Bosons with density-assisted hopping on the triangular superlattice at filling 1

Each site of the infinite triangular superlattice (a triangular lattice with A on one of its three sublattices and B on the others) holds any number of bosons, n = b†b. An A site (1/3 of all) has 6 AB bonds, and a B site has 3 AB bonds and 3 BB bonds.
H = −Σ_AB K_ij − 2 Σ_BB K_ij + Σ u_i, with K_ij = b_i†b_j + (1/8)b_i†(n_i + n_j)b_j + h.c. and u = 10n(n − 1), to which B sites add −10n.
Bound e, the lowest energy per site at mean density ⟨n⟩ = 1.

Bounds and percentage ranges are rounded outwards (lower ends down, upper ends up), and the tail's coefficients down. Gaps and other percentages come from the printed numbers.

Anderson's bound writes H as a sum of overlapping cluster Hamiltonians h, each at least its lowest level. A chemical potential handles the density: replacing u by v = u + 5.5n shifts e by 5.5. Each h conserves N = Σ n, so small N can be diagonalized (levels at or near the minimum are rounded down, to certified floors). For the tail of large N, h is bounded by a sum of one-site floors, since K_ij ≤ κ_i + κ_j with κ = (7/8)n + ¼n².
An AB bond, from A to B, has h = −K₁₂ + (1/6)v₁ + (1/9)v₂. On |0, 2⟩, |1, 1⟩, |2, 0⟩ it is [11/9, −(9/8)√2, 0; −(9/8)√2, 5/12, −(9/8)√2; 0, −(9/8)√2, 31/6]. For N = 0…3 the lowest levels are 0, −1.017, −1.0853, −0.147. For whole n the floor is (17/12)n² − 1.625n ≥ 2n − 53/24 on A and (31/36)n² − (179/72)n ≥ 2n − 137/24 on B, so h ≥ 2N − 95/12, which is at least 0.0833 from N = 4 on.
A BB bond has h = −2K₁₂ + (2/9)(v₁ + v₂). On |1, 1⟩, |2, 0⟩ (symmetrized) it is [−2, −9/2; −9/2, 22/9]. For N = 0…4 the lowest levels are 0, −3, −4.7966, −4.795, −3.141. For whole n the floor is (31/18)n² − (179/36)n ≥ 3n − 163/18 on each end, so h ≥ 3N − 163/9, which is at least −3.1112 from N = 5 on.
So e ≥ −5.5 + 2 × (−1.0853) − 4.7966 ≥ −12.468.

For the star of bonds around a B site, let h be 0.67u + 2.34n at the centre, plus the mean of 0.5u + 2.065n − 3K over its 3 AB neighbours, plus the mean of 0.33u + 1.79n − 3K over its 3 BB neighbours. For N = 0…9 the lowest levels are 0, −5.454, −7.353, −8.791, −9.852, −10.55, −10.8924, −10.89, −10.543, −9.84, and none is below −8.769 from there to N = 14. For whole n the floor is 5.2n² − 16.31n ≥ 2.4n − 16.62 on the centre, (17/12)n² − (139/75)n ≥ 2.4n − 2.84 on each of 3 tips and 0.85n² − 2.4784n ≥ 2.4n − 6.9852 on each of 3 tips, so h ≥ 2.4N − 46.0956, which is at least −10.0956 from N = 15 on. The stars add up to H with u replaced by u + 4.13n, so e ≥ −4.13 + 2/3 × (−10.8924) ≥ −11.392.

Trial states bound e from above. The best Gutzwiller product of one-site states that was found has probabilities P(0), P(1), … ≈ 0.481, 0.466, 0.051, 0.002, <0.001, … with |⟨b⟩| = 0.71 on A, and 0.118, 0.585, 0.266, 0.030, 0.001, <0.001, … with |⟨b⟩| = 0.99 on B. From its unrounded amplitudes, on-site energy −2.83 and hopping −8.068 give e ≤ −10.898. Products of clusters of 2 and 1 sites, holding 1/3 of the BB bonds, give −10.931. Those of 3 sites, holding 1/3 of the AB bonds and 1/3 of the BB bonds, give −10.945. Those of 4 sites, holding 5/12 of the AB bonds and 5/12 of the BB bonds, give −10.959.

In the table, a cluster's bonds first have equal weights within a class, each with its share of its ends. Then each u, n and bond gets its own weight. The chemical potential is optimized for every entry. Sectors up to the listed N are certified one by one, on symmetric states, which hold the lowest level by Perron–Frobenius. A star's rim is the bonds among its tips. Gaps from the reweighted bounds to −10.959 are relative to T = 8.06, the size of the hopping energy in the cluster product.
clusters | sites | N ≤ | states in the largest sector | e ≥ (equal) | e ≥ (reweighted) | gap | seconds
bonds | 2, 2 | 24 | 25 | −12.467 | −12.400 | 18% | 0.1
triangles | 3 | 8 | 25 | −12.130 | −12.130 | 15% | 0.04
two triangles on one bond | 4, 4 | 10 | 161 | −11.771 | −11.718 | 9.4% | 0.3
stars | 7, 7 | 27 | 52781 | −11.500 | −11.391 | 5.4% | 45
stars with their rims | 7, 7 | 21 | 51206 | −11.455 | −11.391 | 5.4% | 40

Once averaged over the lattice's symmetries, a state has the same ⟨n⟩, ⟨u⟩ and ⟨K⟩ throughout each class, and reweighting exploits that. The optimum of the equally weighted stars with their rims has these uncertified averages:
part | averages | its best share of the class's u or K
α: 1 A site of degree 6 | ⟨n⟩ = 0.58, ⟨u⟩ = 1.03 | 0.02
β: 6 B sites of degree 3 | ⟨n⟩ = 1.24, ⟨u⟩ = −5.13 | 0.01
6 AB bonds α–β | ⟨K⟩ = 1.67 | 0.02
6 BB bonds β–β | ⟨K⟩ = 2.55 | <0.01
γ: 1 B site of degree 6 | ⟨n⟩ = 1.20, ⟨u⟩ = −5.29 | 0.66
δ: 3 A sites of degree 3 | ⟨n⟩ = 0.57, ⟨u⟩ = 0.88 | 0.98
ε: 3 B sites of degree 3 | ⟨n⟩ = 1.17, ⟨u⟩ = −5.78 | 0.33
3 AB bonds γ–δ | ⟨K⟩ = 1.61 | 0.96
3 BB bonds γ–ε | ⟨K⟩ = 2.36 | 1.00
6 AB bonds δ–ε | ⟨K⟩ = 1.59 | 0.02
After reweighting, ⟨u⟩ = 0.92 on A sites, ⟨u⟩ = −5.19 on B sites, ⟨K⟩ = 1.64 on AB bonds and ⟨K⟩ = 2.48 on BB bonds. Leaving the weights of n, of u or of the bonds unoptimized gives −11.415, −11.440 or −11.438. With all weights free, also making equivalent sites agree on every P(n) up to n = 4 adds nothing visible. Thus −11.391 ≤ e ≤ −10.959, and the Gutzwiller bound is too high by 0.75% to 6.2% of T.

With the hopping scaled by s, using reweighted two triangles on one bond:
s | e ≥ | Gutzwiller e ≤ | its largest |⟨b⟩|
1/4 | −6.939 | −6.666 | 0
1/2 | −8.002 | −7.398 | 0.78
3/4 | −9.723 | −8.985 | 0.93
5/4 | −13.851 | −12.989 | 1.02
As e is concave in s, the true hopping energy at s = 1 is at least (−13.851 + 10.959)/0.25 = −11.568 and at most (−10.959 + 8.002)/0.5 = −5.914.